Do 4pσ and 4fπ cross in BHe⁶⁺?

An electron in ℝ³ has H = −½Δ − 5/r_A − 2/r_B in atomic units, with A and B fixed R apart. In ξ = (r_A+r_B)/R and η = (r_B−r_A)/R, the level 4pσ has axial angular momentum m = 0, 2 nodes in ξ and one node in η, and 4fπ has m = 1, no node in ξ and 2 nodes in η (the names are those of the united atom). Are their energies E(R) ever equal?

Bounds are rounded outwards (lower ones down, upper ones up). The column "apart by at least" and the percentage come from the printed bounds.

4pσ starts from charge 7's 4p as −49/32 − (49/48)R². 3sσ and 4pσ never cross, so at large R they end at −25/18 (n = 3 on A) and −25/32 (n = 4 on A), 4pσ with parabolic numbers n₁ = 2, n₂ = 1. There it is about −25/32 − 2/R + 12/(5R²).
4fπ starts from charge 7's 4f as −49/32 − (7/192)R². 2pπ, 3dπ and 4fπ never cross, so at large R they end at −25/8 (n = 2 on A), −25/18 (n = 3 on A) and −25/32 (n = 4 on A), 4fπ with parabolic numbers n₁ = 0, n₂ = 2. There it is about −25/32 − 2/R − 24/(5R²).
These series put 4pσ lower at small R and 4fπ lower at large R.

With E = −2p²/R², 2r_Ar_B(H−E) is the sum of X = −∂(ξ²−1)∂ + m²/(ξ²−1) + p²(ξ²−1) − 7Rξ on ξ > 1 and Y = −∂(1−η²)∂ + m²/(1−η²) + p²(1−η²) − 3Rη on |η| < 1. 4pσ pairs X's third eigenvalue α with Y's second β, and 4fπ the lowest with the third. As α + β grows with p and vanishes at the level, a level is above a trial energy exactly when its α + β > 0 there. On Laguerre and Legendre series, X and Y are diagonal plus a sum of squares. Dropping the squares beyond a cut gives exact floors under α and β, and zeroing the coefficients beyond it gives ceilings.
At R = 0.7 and p = 0.62, 4pσ has α ≤ −2.69 and β ≤ 2.51, so α + β ≤ −0.18; 4fπ has α ≥ −12.1 and β ≥ 12.2, so α + β ≥ 0.1. So 4pσ < −2(0.62/0.7)² < 4fπ.
At R = 1.1 and p = 0.97, 4pσ has α ≥ −2.82 and β ≥ 3.08, so α + β ≥ 0.26; 4fπ has α ≤ −12.7 and β ≤ 12.6, so α + β ≤ −0.1. So 4fπ < −2(0.97/1.1)² < 4pσ.
Hence they cross between 0.7 and 1.1. At 1.1, cuts at N Laguerre and L Legendre terms give:
N | L | 4fπ | 4pσ | apart by at least | time
4 | 4 | [−1.639, −1.572] | [−1.528, −1.519] | 0.044 | 5 ms
4 | 6 | [−1.5748, −1.5746] | [−1.5196, −1.5194] | 0.055 | 5 ms

Bisecting [0.7, 1.1], with cuts that enclose each level to 1/30 of their difference before rounding:
R | 4pσ | 4fπ | lower | N, L (each the larger of the two levels')
0.9 | [−1.5657, −1.5655] | [−1.5607, −1.5606] | 4pσ | 5, 6
1 | [−1.543, −1.542] | [−1.568, −1.567] | 4fπ | 5, 6
0.95 | [−1.5544, −1.5541] | [−1.5640, −1.5639] | 4fπ | 5, 6
0.92 | [−1.56103, −1.56101] | [−1.56200, −1.56196] | 4fπ | 5, 6
0.91 | [−1.5633, −1.5632] | [−1.5614, −1.5613] | 4pσ | 5, 6
0.915 | [−1.56216, −1.56215] | [−1.56167, −1.56164] | 4pσ | 5, 6
0.918 | [−1.56148, −1.56147] | [−1.56185, −1.56184] | 4fπ | 5, 7
A crossing lies in [0.915, 0.918], a range of 0.33%. The product RE falls as R grows, by the virial theorem, so the energy there is between 0.918×(−1.5615)/0.915 ≥ −1.5667 and 0.915×(−1.5621)/0.918 ≤ −1.5569, using long cuts for 4pσ's floor at 0.918 and its ceiling at 0.915.

There, uncertified, 4pσ has kinetic energy 1.35, ⟨ξ⟩ = 3.02 and ⟨η⟩ = −0.22 in its eigenfunctions of X and Y, and 4fπ has 1.62, 4.30 and −0.05, so the slopes differ by 0.27/0.915 ≈ 0.30.

Since RE falls, on a stretch [x, y] the difference 4pσ − 4fπ is at least (y × 4pσ's floor at y − x × 4fπ's ceiling at x)/y:
on [2.05, 2.5], (2.05×1.64 − 2.5×1.28)/2.5 ≥ 0.0648;
on [1.76, 2.05], (1.76×1.62 − 2.05×1.34)/2.05 ≥ 0.0508;
on [1.57, 1.76], (1.57×1.61 − 1.76×1.39)/1.76 ≥ 0.0461;
on [1.43, 1.57], (1.43×1.6 − 1.57×1.42)/1.57 ≥ 0.0373;
on [1.33, 1.43], (1.33×1.59 − 1.43×1.45)/1.43 ≥ 0.0288;
on [1.252, 1.33], (1.252×1.58 − 1.33×1.47)/1.33 ≥ 0.0173;
on [1.192, 1.252], (1.192×1.58 − 1.252×1.49)/1.252 ≥ 0.0142;
on [1.1, 1.108], (1.1×1.574 − 1.108×1.518)/1.108 ≥ 0.0446.
With 2 more such stretches, not shown, that excludes a crossing from 1.1 to 2.5.